# Ruling out fractional charges with products of consecutive integers: 12 electrons in 9 orbitals of dinitrogen tetroxide

Dinitrogen tetroxide (N₂O₄, SMILES O=[N+]([O-])[N+](=O)[O-], with its heavy atoms numbered from the left). It lies in the xy plane. Bond lengths in Å: N2–N4 1.71; N4–O5, N4–O6 1.18. We keep 12 electrons in 9 atom-centred combinations of RHF/6-31G orbitals, and freeze the other 34. They are 1 = sp(N4→O6), 2 = sp(O6→N4), 3 = sp(N2→N4), 4 = sp(N4→N2), 5 = pz(N4), 6 = pz(O5), 7 = p(O5), 8 = p(O6), 9 = pz(O6). Only h_pp and the Coulomb integrals (pp|qq) are kept, with the mean field of the other repulsion integrals included in h.

H = Σ h_pq E_pq + ½ Σ (pq|rs) (E_pq E_rs − δ_qr E_ps), where E_pq = a†_p↑ a_q↑ + a†_p↓ a_q↓. It is defined by these rounded integrals, in millihartree, with h_pq = h_qp and (pq|rs) = (qp|rs) = (rs|pq). Any others are zero.
h11 = −6412, h22 = −6403, h33 = −3942, h44 = −5783, h55 = −5828, h66 = −4877, h77 = −4900, h88 = −5572, h99 = −5543
(11|11) = 998, (11|22) = 633, (11|33) = 333, (11|44) = 715, (11|55) = 771, (11|66) = 356, (11|77) = 360, (11|88) = 485, (11|99) = 484, (22|22) = 1081, (22|33) = 260, (22|44) = 431, (22|55) = 466, (22|66) = 255, (22|77) = 258, (22|88) = 806, (22|99) = 812, (33|33) = 819, (33|44) = 435, (33|55) = 346, (33|66) = 237, (33|77) = 243, (33|88) = 244, (33|99) = 236, (44|44) = 803, (44|55) = 693, (44|66) = 359, (44|77) = 365, (44|88) = 363, (44|99) = 355, (55|55) = 791, (55|66) = 388, (55|77) = 382, (55|88) = 383, (55|99) = 388, (66|66) = 814, (66|77) = 732, (66|88) = 237, (66|99) = 230, (77|77) = 815, (77|88) = 240, (77|99) = 232, (88|88) = 796, (88|99) = 724, (99|99) = 814

Proved bounds with decimals are rounded down, and the gaps between bounds come from the printed numbers. Means, estimates and other approximate numbers below are rounded one at a time, so a list of them can miss its exact total in the last digit, and one that shows as zero may just be small. The bounds and gains that are used to compare choices come from unrounded coefficients, so a proof with rounded ones can differ from them. Choices that are combined are tuned again together, so their gains do not simply add.

With no hopping, H depends only on the occupations n_p, which are 0, 1 or 2 and add up to 12:
H = Σ h_pp n_p + ½ Σ (pp|pp) n_p (n_p − 1) + Σ_{p<q} (pp|qq) n_p n_q.
Its lowest value E belongs to the best way of assigning whole electrons to the atoms' orbitals. Finding that is hard in general, and a lower bound that is to stay tight as a real molecule's bonds are pulled apart has to solve a problem of this type. The aim is to prove which assignment is best without listing them all.

## Letting the occupations be any real numbers

Eliminate n9 with the total, and complete the square in each of the others. The weights are all positive, and the constant that is left gives E ≥ −36999.6. All the squares vanish when every orbital has the same potential, as in electronegativity equalization, which happens at
n ≈ (1.08, 1.60, 1.13, 1.72, 0.74, 1.62, 1.54, 1.33, 1.23).

## A good assignment

Rounding these so as to keep their total gives the occupations 121212111, with the energy −36912. Now try moving one electron at a time.
From 121212111, the best moves change the energy by 21 for 2 → 8, 32 for 2 → 9, 5 for 6 → 7 and 73 for 9 → 8. None of them lowers it, so E ≤ −36912.

## Using that they are integers

Any sum q of occupations, with signs, is an integer, so (q − k)(q − k − 1) ≥ 0 for every integer k. Products of any two of the n_p and 2 − n_p are nonnegative too. We may subtract positive multiples of these from H, so long as its quadratic part stays positive, and complete the squares again. A product can help only if it is negative where the bound is now reached. And if the proof is to be exact, the product must be zero for the best assignment.

So in each round we use the unrounded occupations to evaluate (q − k)(q − k − 1) for every short sum q, with the k that makes it lowest, and every product of two of the n_p and 2 − n_p. Each table below has up to ten of the negative ones, picked to favour those that are short, strongly negative, and zero for our assignment. Rounding their tuned multiples can make the quadratic part negative, so we try five choices of safety margin and number of decimals, and keep the first whose bound rounds up to the highest integer.

## Round 1

With sums of up to four occupations, there are 1578 products to choose from.

| product | its value there | gain, if it alone is added (computed) |
| --- | --- | --- |
| (n2 − 1)(n2 − 2) | −0.24 | 16 |
| (n4 − 1)(n4 − 2) | −0.20 | 6 |
| (n6 − 1)(n6 − 2) | −0.24 | 11 |
| (n7 − 1)(n7 − 2) | −0.25 | 16 |
| (n8 − 1)(n8 − 2) | −0.22 | 7 |
| (n9 − 1)(n9 − 2) | −0.18 | 3 |
| n5 (n5 − 1) | −0.19 | 4 |
| (n3 + n8 − 2)(n3 + n8 − 3) | −0.25 | 12 |
| (n4 + n5 − 2)(n4 + n5 − 3) | −0.25 | 16 |
| (n8 + n9 − 2)(n8 + n9 − 3) | −0.25 | 16 |

Each of these is zero for 121212111.

Tuning all the multiples together, and leaving out those that add little, subtract
29.8(n4 − 1)(n4 − 2) + 20.7(n6 − 1)(n6 − 2) + 58.5(n7 − 1)(n7 − 2) + 25.2(n9 − 1)(n9 − 2) + 29.3(n3 + n8 − 2)(n3 + n8 − 3) + 52.7(n4 + n5 − 2)(n4 + n5 − 3) + 58(n8 + n9 − 2)(n8 + n9 − 3)
Completing the squares exactly then gives E ≥ −36936.9.

## Round 2

With the best multiples the quadratic part becomes flat in some directions, so the bound is now reached on a whole line or plane, and what matters is a product's mean over a distribution there. The distribution that the products so far can't rule out has means and variances of about
(0.91, 1.77, 1.08, 1.95, 0.77, 1.67, 1.49, 1.35, 1.00) and (0.09, 0.15, 0.01, 0.05, 0.05, 0.22, 0.25, 0.17, 0.00).

| product | its mean there | gain, if it alone is added (computed) |
| --- | --- | --- |
| n5 (n5 − 1) | −0.12 | 1 |
| (n1 + n2 − 2)(n1 + n2 − 3) | −0.21 | 3 |
| (n1 + n5 − 1)(n1 + n5 − 2) | −0.21 | 5 |
| (n1 + n7 − 2)(n1 + n7 − 3) | −0.20 | 0 |
| (n1 − n8 + 1)(n1 − n8) | −0.23 | 3 |
| (n2 + n6 − 3)(n2 + n6 − 4) | −0.24 | 0 |
| (n4 + n6 − 3)(n4 + n6 − 4) | −0.17 | 0 |
| (n4 + n8 − 3)(n4 + n8 − 4) | −0.17 | 1 |
| (n5 + n6 − 2)(n5 + n6 − 3) | −0.19 | 1 |
| (n6 − n8)(n6 − n8 − 1) | −0.22 | 0 |

Each of these is zero for 121212111.

Tuning all the multiples together, and leaving out those that add little, subtract in all
40.2(n4 − 1)(n4 − 2) + 29(n6 − 1)(n6 − 2) + 50.5(n7 − 1)(n7 − 2) + 22.2(n3 + n8 − 2)(n3 + n8 − 3) + 48.8(n4 + n5 − 2)(n4 + n5 − 3) + 61.7(n8 + n9 − 2)(n8 + n9 − 3) + 17.1 n5 (n5 − 1) + 23.3(n1 + n2 − 2)(n1 + n2 − 3) + 25.6(n1 + n5 − 1)(n1 + n5 − 2)
Completing the squares exactly then gives E ≥ −36928.4.

## Round 3

With the best multiples the quadratic part becomes flat in some directions, so the bound is now reached on a whole line or plane, and what matters is a product's mean over a distribution there. The distribution that the products so far can't rule out has means and variances of about
(0.93, 1.97, 1.10, 1.79, 0.97, 1.71, 1.45, 0.96, 1.11) and (0.09, 0.04, 0.01, 0.17, 0.03, 0.20, 0.25, 0.04, 0.01).

| product | its mean there | gain, if it alone is added (computed) |
| --- | --- | --- |
| (n3 − 1)(n3 − 2) | −0.08 | 2 |
| (n9 − 1)(n9 − 2) | −0.09 | 1 |
| (n1 + n4 − 2)(n1 + n4 − 3) | −0.17 | 1 |
| (n3 + n9 − 2)(n3 + n9 − 3) | −0.15 | 3 |
| (n6 + n7 − 3)(n6 + n7 − 4) | −0.14 | 3 |
| (n1 + n2 + n4 − 4)(n1 + n2 + n4 − 5) | −0.19 | 0 |
| (n1 + n2 + n6 − 4)(n1 + n2 + n6 − 5) | −0.18 | 0 |
| (n1 + n4 + n5 − 3)(n1 + n4 + n5 − 4) | −0.20 | 15 |
| (n1 + n4 − n9 − 1)(n1 + n4 − n9 − 2) | −0.23 | 1 |
| (n6 + n7 + n9 − 4)(n6 + n7 + n9 − 5) | −0.20 | 4 |

Each of these is zero for 121212111.

Tuning all the multiples together, and leaving out those that add little, subtract in all
19(n6 − 1)(n6 − 2) + 57(n7 − 1)(n7 − 2) + 37(n3 + n8 − 2)(n3 + n8 − 3) + 36(n4 + n5 − 2)(n4 + n5 − 3) + 40(n8 + n9 − 2)(n8 + n9 − 3) + 34(n1 + n2 − 2)(n1 + n2 − 3) + 18(n3 − 1)(n3 − 2) + 29(n9 − 1)(n9 − 2) + 59(n6 + n7 − 3)(n6 + n7 − 4) + 103(n1 + n4 + n5 − 3)(n1 + n4 + n5 − 4)
Completing the squares exactly then gives E ≥ −36912.4.

## Result

Every assignment has an integer energy, so the bound can be rounded up. That proves that E = −36912 exactly for this Hamiltonian, and that no assignment is better than 121212111. Letting the occupations be any real numbers made the first bound too low by about 88 millihartree.

# The same method for 12 electrons in 9 orbitals of dinitrogen tetroxide with its N4–O6 bond stretched to 1.55 Å

Dinitrogen tetroxide (N₂O₄, SMILES O=[N+]([O-])[N+](=O)[O-], with its heavy atoms numbered from the left), with its N4–O6 bond stretched from 1.18 to 1.55 Å. It lies in the xy plane. Bond lengths in Å: N2–N4 1.71; N4–O5 1.18. We keep 12 electrons in 9 atom-centred combinations of RHF/6-31G orbitals, and freeze the other 34. They are 1 = sp(N4→O6), 2 = p(O6→N4), 3 = sp(N2→N4), 4 = p(N4→N2), 5 = pz(N4), 6 = pz(O5), 7 = p(O5), 8 = p(O6), 9 = pz(O6). Only h_pp and the Coulomb integrals (pp|qq) are kept, with the mean field of the other repulsion integrals included in h.

H = Σ h_pq E_pq + ½ Σ (pq|rs) (E_pq E_rs − δ_qr E_ps), where E_pq = a†_p↑ a_q↑ + a†_p↓ a_q↓. It is defined by these rounded integrals, in millihartree, with h_pq = h_qp and (pq|rs) = (qp|rs) = (rs|pq). Any others are zero.
h11 = −5953, h22 = −5346, h33 = −3794, h44 = −5419, h55 = −5441, h66 = −4693, h77 = −4708, h88 = −5040, h99 = −5021
(11|11) = 892, (11|22) = 437, (11|33) = 346, (11|44) = 695, (11|55) = 728, (11|66) = 336, (11|77) = 336, (11|88) = 383, (11|99) = 381, (22|22) = 856, (22|33) = 221, (22|44) = 332, (22|55) = 347, (22|66) = 214, (22|77) = 216, (22|88) = 732, (22|99) = 733, (33|33) = 830, (33|44) = 409, (33|55) = 342, (33|66) = 236, (33|77) = 241, (33|88) = 213, (33|99) = 208, (44|44) = 759, (44|55) = 677, (44|66) = 372, (44|77) = 378, (44|88) = 301, (44|99) = 297, (55|55) = 765, (55|66) = 386, (55|77) = 379, (55|88) = 313, (55|99) = 315, (66|66) = 823, (66|77) = 743, (66|88) = 204, (66|99) = 202, (77|77) = 830, (77|88) = 206, (77|99) = 203, (88|88) = 780, (88|99) = 704, (99|99) = 784

With no hopping, H depends only on the occupations n_p, which are 0, 1 or 2 and add up to 12:
H = Σ h_pp n_p + ½ Σ (pp|pp) n_p (n_p − 1) + Σ_{p<q} (pp|qq) n_p n_q.
Its lowest value E belongs to the best way of assigning whole electrons to the atoms' orbitals.

## Letting the occupations be any real numbers

Eliminate n9 with the total, and complete the square in each of the others. The weights are all positive, and the constant that is left gives E ≥ −34621.0. All the squares vanish when every orbital has the same potential, as in electronegativity equalization, which happens at
n ≈ (2.49, 1.27, 1.21, 0.99, 0.24, 1.60, 1.49, 1.37, 1.35).

## A good assignment

Rounding these so as to keep their total gives the occupations 211102221, with the energy −34269. Now try moving one electron at a time.
From 211102221, the best moves change the energy by −222 for 6 → 4, −254 for 6 → 5, −238 for 7 → 4 and −257 for 7 → 5. Take 7 → 5.
From 211112121, the best moves change the energy by 19 for 5 → 4, 3 for 6 → 7, 10 for 8 → 2 and 6 for 8 → 9. None of them lowers it, so E ≤ −34526.

## Round 1

With sums of up to four occupations, there are 1578 products to choose from.

| product | its value there | gain, if it alone is added (computed) |
| --- | --- | --- |
| (2 − n1)(2 − n5) | −0.86 | 19 |
| (n1 − 2)(n1 − 3) | −0.25 | 19 |
| (n2 − 1)(n2 − 2) | −0.19 | 4 |
| (n3 − 1)(n3 − 2) | −0.16 | 14 |
| (n6 − 1)(n6 − 2) | −0.24 | 12 |
| (n7 − 1)(n7 − 2) | −0.25 | 19 |
| (n8 − 1)(n8 − 2) | −0.23 | 8 |
| (n9 − 1)(n9 − 2) | −0.23 | 7 |
| n1 (2 − n1) | −1.21 | 19 |
| n5 (n5 − 1) | −0.18 | 3 |

Each of these is zero for 211112121.

Tuning all the multiples together, and leaving out those that add little, subtract
49.6(2 − n1)(2 − n5) + 42.6(n2 − 1)(n2 − 2) + 131.6(n3 − 1)(n3 − 2) + 10.9(n6 − 1)(n6 − 2) + 67.9(n7 − 1)(n7 − 2) + 35.4(n8 − 1)(n8 − 2) + 37.1(n9 − 1)(n9 − 2) + 65.7 n5 (n5 − 1)
Completing the squares exactly then gives E ≥ −34528.8.

## Round 2

With the best multiples the quadratic part becomes flat in some directions, so the bound is now reached on a whole line or plane, and what matters is a product's mean over a distribution there. The distribution that the products so far can't rule out has means and variances of about
(1.98, 1.02, 1.00, 1.03, 0.87, 1.64, 1.42, 2.00, 1.05) and (0.00, 0.02, 0.00, 0.07, 0.12, 0.23, 0.24, 0.00, 0.04).

| product | its mean there | gain, if it alone is added (computed) |
| --- | --- | --- |
| (n4 + n7 − 2)(n4 + n7 − 3) | −0.19 | 1 |
| (n4 − n6 + 1)(n4 − n6) | −0.19 | 1 |
| (n5 + n6 − 2)(n5 + n6 − 3) | −0.23 | 1 |
| (n5 − n7 + 1)(n5 − n7) | −0.22 | 1 |
| (n7 + n9 − 2)(n7 + n9 − 3) | −0.17 | 0 |
| (n2 + n5 + n6 − 3)(n2 + n5 + n6 − 4) | −0.25 | 0 |
| (n2 + n5 − n7)(n2 + n5 − n7 − 1) | −0.25 | 0 |
| (n3 + n5 + n6 − 3)(n3 + n5 + n6 − 4) | −0.23 | 1 |
| (n4 + n7 + n9 − 3)(n4 + n7 + n9 − 4) | −0.25 | 0 |
| (n5 + n6 + n8 − 4)(n5 + n6 + n8 − 5) | −0.24 | 0 |

Each of these is zero for 211112121.

Tuning all the multiples together, and leaving out those that add little, subtract in all
47(2 − n1)(2 − n5) + 43(n2 − 1)(n2 − 2) + 137(n3 − 1)(n3 − 2) + 8(n6 − 1)(n6 − 2) + 68(n7 − 1)(n7 − 2) + 34(n8 − 1)(n8 − 2) + 38(n9 − 1)(n9 − 2) + 66 n5 (n5 − 1) + 4(n4 − n6 + 1)(n4 − n6)
Completing the squares exactly then gives E ≥ −34528.5.

## Round 3

With the best multiples the quadratic part becomes flat in some directions, so the bound is now reached on a whole line or plane, and what matters is a product's mean over a distribution there. The distribution that the products so far can't rule out has means and variances of about
(1.98, 1.02, 1.00, 0.98, 0.93, 1.81, 1.24, 2.00, 1.05) and (0.00, 0.02, 0.00, 0.03, 0.07, 0.16, 0.18, 0.00, 0.04).

| product | its mean there | gain, if it alone is added (computed) |
| --- | --- | --- |
| (n2 + n9 − 2)(n2 + n9 − 3) | −0.05 | 1 |
| (n2 − n5)(n2 − n5 − 1) | −0.07 | 0 |
| (n4 + n5 − 1)(n4 + n5 − 2) | −0.07 | 1 |
| (n4 − n9 + 1)(n4 − n9) | −0.06 | 0 |
| (n1 + n4 + n5 − 3)(n1 + n4 + n5 − 4) | −0.09 | 2 |
| (n1 + n5 − n2 − 1)(n1 + n5 − n2 − 2) | −0.09 | 0 |
| (n2 − n4 − n5 + 1)(n2 − n4 − n5) | −0.09 | 1 |
| (n3 + n4 + n5 − 2)(n3 + n4 + n5 − 3) | −0.07 | 1 |
| (n4 + n5 − n8 + 1)(n4 + n5 − n8) | −0.07 | 0 |
| (n1 + n3 + n4 + n5 − 4)(n1 + n3 + n4 + n5 − 5) | −0.09 | 2 |

Each of these is zero for 211112121.

Tuning all the multiples together, and leaving out those that add little, subtract in all
47(2 − n1)(2 − n5) + 40(n2 − 1)(n2 − 2) + 161(n3 − 1)(n3 − 2) + 34(n6 − 1)(n6 − 2) + 43(n7 − 1)(n7 − 2) + 36(n8 − 1)(n8 − 2) + 36(n9 − 1)(n9 − 2) + 63 n5 (n5 − 1) + 3(n4 − n6 + 1)(n4 − n6) + 56(n1 + n3 + n4 + n5 − 4)(n1 + n3 + n4 + n5 − 5)
Completing the squares exactly then gives E ≥ −34526.2.

## Result

Every assignment has an integer energy, so the bound can be rounded up. That proves that E = −34526 exactly for this Hamiltonian, and that no assignment is better than 211112121. Letting the occupations be any real numbers made the first bound too low by about 95 millihartree.

# The same method for 12 electrons in 9 orbitals of dinitrogen tetroxide with its N4–O6 bond stretched to 2.15 Å

Dinitrogen tetroxide (N₂O₄, SMILES O=[N+]([O-])[N+](=O)[O-], with its heavy atoms numbered from the left), with its N4–O6 bond stretched from 1.18 to 2.15 Å. It lies in the xy plane. Bond lengths in Å: N2–N4 1.71; N4–O5 1.18. We keep 12 electrons in 9 atom-centred combinations of RHF/6-31G orbitals, and freeze the other 34. They are 1 = sp(N4), 2 = sp(N2→N4), 3 = p(N4→N2), 4 = pz(N4), 5 = pz(O5), 6 = p(O5), 7 = p(O6), 8 = pz(O6), 9 = p′(O6). Only h_pp and the Coulomb integrals (pp|qq) are kept, with the mean field of the other repulsion integrals included in h.

H = Σ h_pq E_pq + ½ Σ (pq|rs) (E_pq E_rs − δ_qr E_ps), where E_pq = a†_p↑ a_q↑ + a†_p↓ a_q↓. It is defined by these rounded integrals, in millihartree, with h_pq = h_qp and (pq|rs) = (qp|rs) = (rs|pq). Any others are zero.
h11 = −5404, h22 = −3770, h33 = −5084, h44 = −5097, h55 = −4525, h66 = −4538, h77 = −4518, h88 = −4515, h99 = −4653
(11|11) = 825, (11|22) = 340, (11|33) = 653, (11|44) = 696, (11|55) = 333, (11|66) = 333, (11|77) = 281, (11|88) = 281, (11|99) = 304, (22|22) = 872, (22|33) = 422, (22|44) = 347, (22|55) = 240, (22|66) = 244, (22|77) = 176, (22|88) = 174, (22|99) = 180, (33|33) = 741, (33|44) = 663, (33|55) = 366, (33|66) = 372, (33|77) = 226, (33|88) = 225, (33|99) = 239, (44|44) = 757, (44|55) = 385, (44|66) = 377, (44|77) = 236, (44|88) = 237, (44|99) = 251, (55|55) = 824, (55|66) = 744, (55|77) = 166, (55|88) = 166, (55|99) = 171, (66|66) = 831, (66|77) = 168, (66|88) = 167, (66|99) = 173, (77|77) = 796, (77|88) = 717, (77|99) = 722, (88|88) = 797, (88|99) = 722, (99|99) = 807

With no hopping, H depends only on the occupations n_p, which are 0, 1 or 2 and add up to 12:
H = Σ h_pp n_p + ½ Σ (pp|pp) n_p (n_p − 1) + Σ_{p<q} (pp|qq) n_p n_q.
Its lowest value E belongs to the best way of assigning whole electrons to the atoms' orbitals.

## Letting the occupations be any real numbers

Eliminate n9 with the total, and complete the square in each of the others. The weights are all positive, and the constant that is left gives E ≥ −32469.4. All the squares vanish when every orbital has the same potential, as in electronegativity equalization, which happens at
n ≈ (2.56, 1.25, 1.17, 0.15, 1.57, 1.43, 1.19, 1.21, 1.49).

## A good assignment

Rounding these so as to keep their total gives the occupations 211022112, with the energy −32054. Now try moving one electron at a time.
From 211022112, the best moves change the energy by −309 for 5 → 3, −314 for 5 → 4, −326 for 6 → 3 and −317 for 6 → 4. Take 6 → 3.
From 212021112, the best moves change the energy by 9 for 3 → 4, 17 for 5 → 6, 28 for 9 → 7 and 27 for 9 → 8. None of them lowers it, so E ≤ −32380.

## Round 1

With sums of up to four occupations, there are 1578 products to choose from.

| product | its value there | gain, if it alone is added (computed) |
| --- | --- | --- |
| (2 − n1)(2 − n4) | −1.03 | 26 |
| (n1 − 2)(n1 − 3) | −0.25 | 16 |
| (n2 − 1)(n2 − 2) | −0.19 | 20 |
| (n3 − 1)(n3 − 2) | −0.14 | 2 |
| (n5 − 1)(n5 − 2) | −0.25 | 14 |
| (n6 − 1)(n6 − 2) | −0.25 | 15 |
| (n7 − 1)(n7 − 2) | −0.15 | 2 |
| (n8 − 1)(n8 − 2) | −0.16 | 2 |
| (n9 − 1)(n9 − 2) | −0.25 | 14 |
| n1 (2 − n1) | −1.42 | 26 |

Each of these is zero for 212021112.

Tuning all the multiples together, and leaving out those that add little, subtract
140(n2 − 1)(n2 − 2) + 59(n3 − 1)(n3 − 2) + 35(n5 − 1)(n5 − 2) + 35(n6 − 1)(n6 − 2) + 52(n9 − 1)(n9 − 2) + 41 n1 (2 − n1)
Completing the squares exactly then gives E ≥ −32383.8.

## Round 2

With the best multiples the quadratic part becomes flat in some directions, so the bound is now reached on a whole line or plane, and what matters is a product's mean over a distribution there. The distribution that the products so far can't rule out has means and variances of about
(2.00, 1.01, 1.59, 0.38, 1.96, 1.04, 1.00, 1.01, 2.00) and (0.00, 0.01, 0.24, 0.09, 0.04, 0.04, 0.00, 0.00, 0.00).

| product | its mean there | gain, if it alone is added (computed) |
| --- | --- | --- |
| n4 (n4 − 1) | −0.14 | 3 |
| (n1 − n4 − 1)(n1 − n4 − 2) | −0.18 | 2 |
| (n2 − n4)(n2 − n4 − 1) | −0.20 | 3 |
| (n3 + n6 − 2)(n3 + n6 − 3) | −0.15 | 1 |
| (n4 + n5 − 2)(n4 + n5 − 3) | −0.21 | 2 |
| (n4 + n9 − 2)(n4 + n9 − 3) | −0.17 | 0 |
| (n4 − n6 + 1)(n4 − n6) | −0.21 | 2 |
| (n4 + n5 + n7 − 3)(n4 + n5 + n7 − 4) | −0.21 | 1 |
| (n4 + n5 + n8 − 3)(n4 + n5 + n8 − 4) | −0.21 | 1 |
| (n4 + n5 + n9 − 4)(n4 + n5 + n9 − 5) | −0.22 | 1 |

Each of these is zero for 212021112.

Tuning all the multiples together, and leaving out those that add little, subtract in all
129(n2 − 1)(n2 − 2) + 55(n3 − 1)(n3 − 2) + 34(n5 − 1)(n5 − 2) + 32(n6 − 1)(n6 − 2) + 52(n9 − 1)(n9 − 2) + 42 n1 (2 − n1) + 21(n2 − n4)(n2 − n4 − 1)
Completing the squares exactly then gives E ≥ −32380.9.

## Result

Every assignment has an integer energy, so the bound can be rounded up. That proves that E = −32380 exactly for this Hamiltonian, and that no assignment is better than 212021112. Letting the occupations be any real numbers made the first bound too low by about 89 millihartree.